Casimir bounds for Fe₉ as a gyroelongated square pyramid

All 9 sites are Fe³⁺ (s = 5/2). H = Σ J Sᵢ·Sⱼ over 20 bonds (model values, cm⁻¹):
J = 20 on the path 1–2–…–8, 1–4, 1–5, 1–6, 1–9, 2–6, 2–7, 2–9, 3–7, 3–8, 3–9, 4–8, 4–9, 5–8
Bound E₀, the lowest of its 1.0×10⁷ energies, by splitting H into solvable pieces.

Bounds are rounded outwards (lower ones down, upper ones up). Gaps, the slack and its shares come from the printed numbers.

If H is a sum of pieces, E₀ is at least the sum of their lowest eigenvalues. S(A) sums the spins on the sites A, so S(A)² = Σ s(s+1) + 2Σ Sᵢ·Sⱼ. Two such spins of sizes a and b, coupled to c (written a ⊗ b → c), have S(A)·S(B) = [c(c+1) − a(a+1) − b(b+1)]/2. Images are under the 8 symmetries generated by (2 4)(5 6)(7 8) and (1 2 3 4)(5 6 7 8).

Minimizing each bond, E₀ ≥ −20×20×(5/2)×(5/2 + 1) = −3500. That would need S₁·S(2,4,5,6,9) = −5×8.75 = −43.75, below its minimum −33.75.

A star is a site with some of its neighbours. A linear program shares the couplings among stars:
  10 S₁·S(2,4,5,6,9) ≥ −10×(5/2)×(25/2 + 1) = −337.5; likewise S₂·S(1,3,6,7,9), S₃·S(2,4,7,8,9) and S₄·S(1,3,5,8,9)
  10 S₅·S(1,4,6,8) ≥ −10×(5/2)×(10 + 1) = −275; likewise S₆·S(1,2,5,7), S₇·S(2,3,6,8) and S₈·S(3,4,5,7)
  10 S₉·S(1,2,3,4) ≥ −10×(5/2)×(10 + 1) = −275
Pairs in several pieces get their full J: 2×10 = 20 on 1–2, 1–5, 1–9, 5–6 (and pairs equivalent by symmetry). So E₀ ≥ −4×337.5 − 4×275 − 275 = −2725. No weights do better: ⟨Sᵢ·Sⱼ⟩ = −7.1875 on 1–2, 1–4, 2–3, 3–4; −6.25 on 1–5, 1–6, 2–6, 2–7, 3–7, 3–8, 4–5, 4–8; −6.875 on 1–9, 2–9, 3–9, 4–9; −7.5 on 5–6, 5–8, 6–7, 7–8 obeys all such inequalities at this energy. But it makes S(1,2,9)² = 26.25 + 2×(−7.1875 − 2×6.875) = −15.625, below its minimum 0.75.

Adding triangles:
  5 S₁·S(2,4) ≥ −5×(5/2)×(5 + 1) = −75; likewise S₂·S(1,3), S₃·S(2,4) and S₄·S(1,3)
  5 S(1,2,9)² ≥ 5×(1/2)×(3/2) = 3.75; likewise S(1,4,9)², S(2,3,9)² and S(3,4,9)²
  10 S(1,5,6)² ≥ 10×(1/2)×(3/2) = 7.5; likewise S(2,6,7)², S(3,7,8)² and S(4,5,8)²
Pairs in several pieces get their full J: 10 + 2×5 = 20 on 1–2; 2×10 = 20 on 1–9 (and pairs equivalent by symmetry). Subtract the squares' s(s+1) terms, 180×8.75 = 1575. So E₀ ≥ −4×75 + 4×3.75 + 4×7.5 − 1575 = −1830. Bicliques such as S(1,3)·S(2,4,9) gain nothing.

S(A)², S(B)² and S(A)·S(B) commute, so mixed pieces are solvable too, bonded or not:
  8.4 S₁·S(2,4,5,6,9) + 1.9 S(2,4,5,6,9)² is least at 5/2 ⊗ 11/2 → 3: 8.4×(−16.25) + 1.9×35.75 = −68.575 [4 images]
  2.8 S₅·S(1,4,6,8) + 0.6 S(1,4,6,8)² is least at 5/2 ⊗ 5 → 5/2: 2.8×(−15) + 0.6×30 = −24 [4 images]
  −2.6 S₅·S(2,3,7,9) + S(2,3,7,9)² is least at 5/2 ⊗ 3 → 11/2: −2.6×7.5 + 12 = −7.5 [4 images]
  −7 S₉·S(5,6,7,8) + 4.4 S(5,6,7,8)² is least at 5/2 ⊗ 1 → 7/2: −7×2.5 + 4.4×2 = −8.7
  −2.4 S₁·S(3,7,8) + 0.9 S(3,7,8)² is least at 5/2 ⊗ 5/2 → 5: −2.4×6.25 + 0.9×8.75 = −7.125 [4 images]
  −2.8 S₁·S₃ ≥ −2.8×(5/2)×(5/2) = −17.5; likewise S₂·S₄
  −6 S₅·S₇ ≥ −6×(5/2)×(5/2) = −37.5; likewise S₆·S₈
Pairs in several pieces get their full J: 2×8.4 + 2 + 1.2 = 20 on 1–2; 2×3.8 − 2×2.4 − 2.8 = 0 on 1–3; 8.4 + 3.8 + 2.8 + 2 + 1.8 + 1.2 = 20 on 1–5; 3.8 + 1.2 − 2.4 − 2.6 = 0 on 1–7; 8.4 + 2×3.8 + 2×2 = 20 on 1–9; 8.8 + 3.8 + 2×2.8 + 1.8 = 20 on 5–6; 8.8 + 2×1.2 − 2×2.6 − 6 = 0 on 5–7; 2×3.8 + 2 − 2.6 − 7 = 0 on 5–9 (and pairs equivalent by symmetry). Subtract the squares' s(s+1) terms, 92×8.75 = 805. So E₀ ≥ −4×68.575 − 4×24 − 4×7.5 − 8.7 − 4×7.125 − 2×17.5 − 2×37.5 − 805 = −1352.5.

Any state's mean energy bounds E₀ from above. A collinear state with 2, 4, 5, 7 down frustrates 1–6, 1–9, 2–7, 3–8, 3–9, 4–5 and gives −14×125 + 6×125 = −1000. In a coupled state Sᵢ acts as gᵢS(A) (projection theorem), with g = 1 at first. Joining A to B adds the energy K times the product S(A)·S(B), where K = Σ J gᵢgⱼ over the bonds between them:
  Align S(1,3) to 5: g = 1/2.
  Align S(2,4) to 5: g = 1/2.
  Align S(5,7) to 5: g = 1/2.
  Align S(6,8) to 5: g = 1/2.
  S(5,7) with S(6,8), 5 ⊗ 5 → 1: product (2 − 30 − 30)/2 = −29, K = 4×20×(1/2)×(1/2) = 20, energy −580; g scales by 1/2 and 1/2.
  S(5,6,7,8) with S₉, 1 ⊗ 5/2 → 7/2: product (15.75 − 2 − 8.75)/2 = 2.5, K = 0, energy 0; g scales by (2 + 2.5)/15.75 = 2/7 and 5/7.
  S(1,3) with S(2,4), 5 ⊗ 5 → 3: product (12 − 30 − 30)/2 = −24, K = 4×20×(1/2)×(1/2) = 20, energy −480; g scales by 1/2 and 1/2.
  S(1,2,3,4) with S(5…9), 3 ⊗ 7/2 → 1/2: product (0.75 − 12 − 15.75)/2 = −13.5, K = 8×20×(1/14)×(1/4) + 4×20×(1/4)×(5/7) = 120/7, energy −1620/7.
So E₀ ≤ −580 − 480 − 1620/7 = −9040/7, with S = 1/2.

method | certified E₀ | relative gap to −1308.4
20 bonds | ≥ −3500.0 | 168%
+ 159 stars | ≥ −2725.0 | 108%
+ 12 triangles | ≥ −1830.0 | 40%
+ 20 bicliques | ≥ −1830.0 | 40%
21 pieces as above | ≥ −1352.5 | 3.4%
best mixed pieces found (0.1 s) | ≥ −1352.2 | 3.3%
SDP, ⟨O†O⟩ ≥ 0 for O linear in the spins (8 moments, <0.1 s) | ≥ −1516.7 | 16%
SDP, O quadratic (113 moments, 0.1 s) | ≥ −1327.3 | 1.4%
collinear | ≤ −1000.0 | 24%
coupled | ≤ −1291.4 | 1.3%
matrix-product state (80 multiplets kept, S = 1/2, 3 s) | ≤ −1308.4 | 0

Uncertified ⟨Sᵢ·Sⱼ⟩, averaged over images, in the matrix-product state (coupled state in brackets): −5.74 (−6.00) on 1–2, −0.55 (−0.24) on 1–5, −2.49 (−2.41) on 1–9, −7.02 (−7.25) on 5–6. The last split's slack, −1308.4 + 1352.5 = 44.1, divides among its pieces by how far their means in that state (from unrounded correlations) exceed their minima:
piece | mean | minimum | share with images
−2.6 S₅·S(2,3,7,9) + S(2,3,7,9)² | −4.5 | −7.5 | 27%
8.4 S₁·S(2,4,5,6,9) + 1.9 S(2,4,5,6,9)² | −65.64 | −68.575 | 27%
−2.4 S₁·S(3,7,8) + 0.9 S(3,7,8)² | −5.27 | −7.125 | 17%
2.8 S₅·S(1,4,6,8) + 0.6 S(1,4,6,8)² | −22.5 | −24 | 14%
−6 S₅·S₇ | −35.7 | −37.5 | 8%
−2.8 S₁·S₃ | −16.68 | −17.5 | 4%
−7 S₉·S(5,6,7,8) + 4.4 S(5,6,7,8)² | −7.1 | −8.7 | 4%
Rounding makes the shares total 101%.